Two fermions and an impurity in a one-dimensional trap

Two identical fermions A of mass 3 and an atom B of mass 1 move on a continuous line, each in a harmonic trap with ħ = ω = 1. Pairs repel by gδ(x − x′), with g(AB) = 5. E is the second level of even parity of the internal motion, without the centre of mass's ½.

Bounds are rounded outwards (lower ones down, upper ones up). Gaps come from the printed numbers.

In mass-scaled coordinates this is a plane oscillator, where a pair of reduced mass μ makes a δ line of strength γ = g√μ: 5√(3/4) = 4.3301 for AB. Each ordering fills a wedge of angle φ, with cos²φ = (3/2) × (3/4)/3² = 1/8 (69.295°) for AAB and cos²φ = (3/4) × (3/4)/1² = 9/16 (41.410°) for ABA. Free levels are 3, 5, 5, 7, 7, 7, 9, 9, …, and hard cores on all three pairs give 3 + 180°/69.295° in AAB, so 5 ≤ E ≤ 5.598.

In the free states with (3, 1) and (1, 3) quanta along and across AA, √π V = 2 × 4.3301 × [[0.3170, −0.1188], [−0.1188, 0.5221]] ≈ [[2.745, −1.029], [−1.029, 4.521]], with eigenvalues 2.274 and 4.992, so first order estimates 5 + 2.274/√π = 6.283, beyond even the hard-core value.

Weinstein weakens each line by letting it act on only n Hermite modes. With G their free resolvent, each negative eigenvalue of 1/γ + G(ε) is a level lifted above ε. One mode for each line lifts this level by less than 0.01.

Rayleigh–Ritz with polynomials in each wedge's polar coordinates gives upper bounds. Gaps are relative to the shift from 5, about 0.429.
n | trial functions | lower | upper | gap | time
1 | hard cores | 5.00 | 5.60 | 140% | 20 ms
2 | hard cores | 5.17 | 5.60 | 100% | 30 ms
4 | 36 | 5.4285 | 5.4299 | 0.33% | 40 ms
8 | 78 | 5.429026 | 5.429052 | 0.0061% | 50 ms
16 | 170 | 5.4290486 | 5.4290507 | 0.00049% | 0.12 s
32 | 272 | 5.42905042 | 5.42905063 | 4.9×10⁻⁵% | 0.29 s
So 5.42905042 ≤ E ≤ 5.42905063.

The same methods enclose the other low levels of this symmetry.
level | free | bounds (lower at n = 8) | all cores hard
lowest | 3 | [3.452337, 3.452343] | 1 + 180°/69.295° ≈ 3.598 in AAB
third | 5 | [5.960229, 5.960230] | 1 + 360°/69.295° ≈ 6.195 in AAB
fourth | 7 | [7.410435, 7.410507] | 5 + 180°/69.295° ≈ 7.598 in AAB
fifth | 7 | [7.922411, 7.922413] | 3 + 360°/69.295° ≈ 8.195 in AAB
sixth | 7 | [8.266745, 8.266770] | 1 + 540°/69.295° ≈ 8.793 in AAB

Scaling all couplings:
g(AB) | lower at n = 16 | upper
0.5 | 5.1095428 | 5.1095429
2.5 | 5.3288360 | 5.3288368
10 | 5.5018251 | 5.5018292
50 | 5.5762278 | 5.5762347